Confining the equilibrium size of ²Σu⁺ in three electrons on charges 3/2, 1/2 and 3/2 (line)

Three electrons move in the continuum around fixed point charges: X(1), X(2) and X(3) lie on a line in that order, with spacing R. In atomic units Ĥ = h₁ + h₂ + h₃ + 1/r₁₂ + 1/r₁₃ + 1/r₂₃ + C/R, with h = −∇²/2 − (3/2)/r_X(1) − (1/2)/r_X(2) − (3/2)/r_X(3). Here C/R is the centres' exact repulsion, so C is 2·(3/4)/1 + (9/4)/2 = 2.625. The point group is D∞h, of whose rotations about the z axis only multiples of 45° are used to sort the states. E(R) is the lowest level in ²Σu⁺ (transforming like z). Where is its minimum, with the shape held fixed?

Bounds are rounded outwards (lower ones down, upper ones up), and each chord's constant term comes from its rounded slope. Gaps and the percentage come from the printed numbers, and the gaps are rounded up.

At each size, h is replaced by certified lower bounds on its levels, and 1/r₁₂ by the smaller (Q r₁₂ Q)⁻¹ on a set Q of orbital pairs. That is Bazley's lower bound on E, and it also gives a ρ below the next level. A normalized ψ of K correlated Gaussians gives the upper bound λ, with residual r = (Ĥ − λ)ψ. For a shift c that makes Ĥ + c positive, (Ĥ − E)(Ĥ − ρ)/(Ĥ + c) ≥ 0. This weighted form of Temple's inequality puts E within the gap μ(ρ + c)/(ρ − λ) of λ, for a certified μ ≥ ⟨r|(Ĥ + c)⁻¹|r⟩, rounded up far enough to cover the rounding of λ. An uncertified scan with a small basis locates the well and guides the choice of sizes. At R = 1.63, where ρ = −2.255 and c = 9.59:

K | λ | weighted gap
16 | −2.718 | 0.0180·7.335/0.463 ≤ 0.286
32 | −2.7249 | 0.00545·7.335/0.4699 ≤ 0.0851
64 | −2.7269 | 0.00141·7.335/0.4719 ≤ 0.0220
128 | −2.72745 | 0.000276·7.335/0.47245 ≤ 0.00429
256 | −2.727551 | 5.22×10⁻⁵·7.335/0.472551 ≤ 0.000811

The well's lowest upper bound is U = −2.727551, at R = 1.63. Other sizes, each with its own c, can do with fewer Gaussians where they lie well above that:

R | Bazley | ρ | K | λ | weighted gap | best lower bound L | seconds
0.5 | −1.4834 | −1.308 | 16 | −1.385 | 0.0317·11.842/0.077 ≤ 4.876 | −1.4834 | 11
0.95 | −2.6110 | −2.125 | 128 | −2.54416 | 0.000374·7.812/0.41916 ≤ 0.00698 | −2.55114 | 61
1.28 | −2.7560 | −2.216 | 256 | −2.699442 | 5.95×10⁻⁵·7.234/0.483442 ≤ 0.000891 | −2.700333 | 220
1.45 | −2.7644 | −2.203 | 256 | −2.721779 | 5.67×10⁻⁵·7.187/0.518779 ≤ 0.000786 | −2.722565 | 240
1.53 | −2.7673 | −2.209 | 256 | −2.725968 | 5.08×10⁻⁵·7.276/0.516968 ≤ 0.000715 | −2.726683 | 210
1.63 | −2.7673 | −2.255 | 256 | −2.727551 | 5.22×10⁻⁵·7.335/0.472551 ≤ 0.000811 | −2.728362 | 230
1.74 | −2.7650 | −2.261 | 256 | −2.726057 | 4.75×10⁻⁵·7.131/0.465057 ≤ 0.000729 | −2.726786 | 190
1.82 | −2.7646 | −2.222 | 256 | −2.723532 | 4.72×10⁻⁵·7.236/0.501532 ≤ 0.000681 | −2.724213 | 230
2 | −2.7593 | −2.247 | 256 | −2.715261 | 4.51×10⁻⁵·7.341/0.468261 ≤ 0.000708 | −2.715969 | 230
2.35 | −2.7328 | −2.404 | 256 | −2.695571 | 3.67×10⁻⁵·7.379/0.291571 ≤ 0.000929 | −2.696500 | 210
3 | −2.7039 | −2.353 | 128 | −2.66312 | 0.000172·7.672/0.31012 ≤ 0.00426 | −2.66738 | 57
4 | −2.6773 | −2.412 | 128 | −2.63341 | 0.000127·7.832/0.22141 ≤ 0.00450 | −2.63791 | 48
5.7 | −2.6624 | −2.436 | 128 | −2.61438 | 5.62×10⁻⁵·8.004/0.17838 ≤ 0.00253 | −2.61691 | 61
8 | −2.6563 | −2.501 | 128 | −2.60628 | 3.37×10⁻⁵·8.071/0.10528 ≤ 0.00259 | −2.60887 | 65

Scaling lengths by R turns R²Ĥ into a kinetic energy plus R times a fixed potential, so R²E is concave and lies above its chords. Between sizes a and b, R²(E − U) is therefore at least its own chord less |U|(R − a)(b − R). Give each size with L > U the reach w = R√((L − U)/|U|), rounded down. By Cauchy–Schwarz, E stays above U between two sizes whose reaches add up to more than the step between them:

R | L − U | w | w + next w, against the step
0.5 | 1.244151 | 0.337 | 0.578 > 0.45
0.95 | 0.176411 | 0.241 | 0.368 > 0.33
1.28 | 0.027218 | 0.127 | 0.1889 > 0.17
1.45 | 0.004986 | 0.0619 | 0.0891 > 0.08
1.53 | 0.000868 | 0.0272 | —
1.63 | −0.000811 | no reach | —
1.74 | 0.000765 | 0.0291 | 0.0927 > 0.08
1.82 | 0.003338 | 0.0636 | 0.1936 > 0.18
2 | 0.011582 | 0.13 | 0.38 > 0.35
2.35 | 0.031051 | 0.25 | 0.695 > 0.65
3 | 0.060171 | 0.445 | 1.17 > 1
4 | 0.089641 | 0.725 | 1.865 > 1.7
5.7 | 0.110641 | 1.14 | 2.8 > 2.3
8 | 0.118681 | 1.66 | —

For small R, uniting the centres and dropping the electrons' repulsion (1s² 2s, charge 7/2) gives E ≥ −13.78125 + 2.625/R, which is at least −0.66 up to R = 0.2. Its reach there is 0.174, and 0.511 > 0.3 joins it to R = 0.5. Over R ≤ 8, then, E is lowest between R = 1.53 and 1.74 (±6.4%), which proves a local minimum. The chords there, rounded down to R²E ≥ 6.868327 − 8.660928R and 7.667475 − 9.151203R, keep E above −2.73035 and −2.73052, so that minimum is in [−2.73052, −2.727551]. Reaching R = 8 from there costs at least 0.118681. Bazley's bounds alone first exceed U at R = 0.95 and 3, going outwards.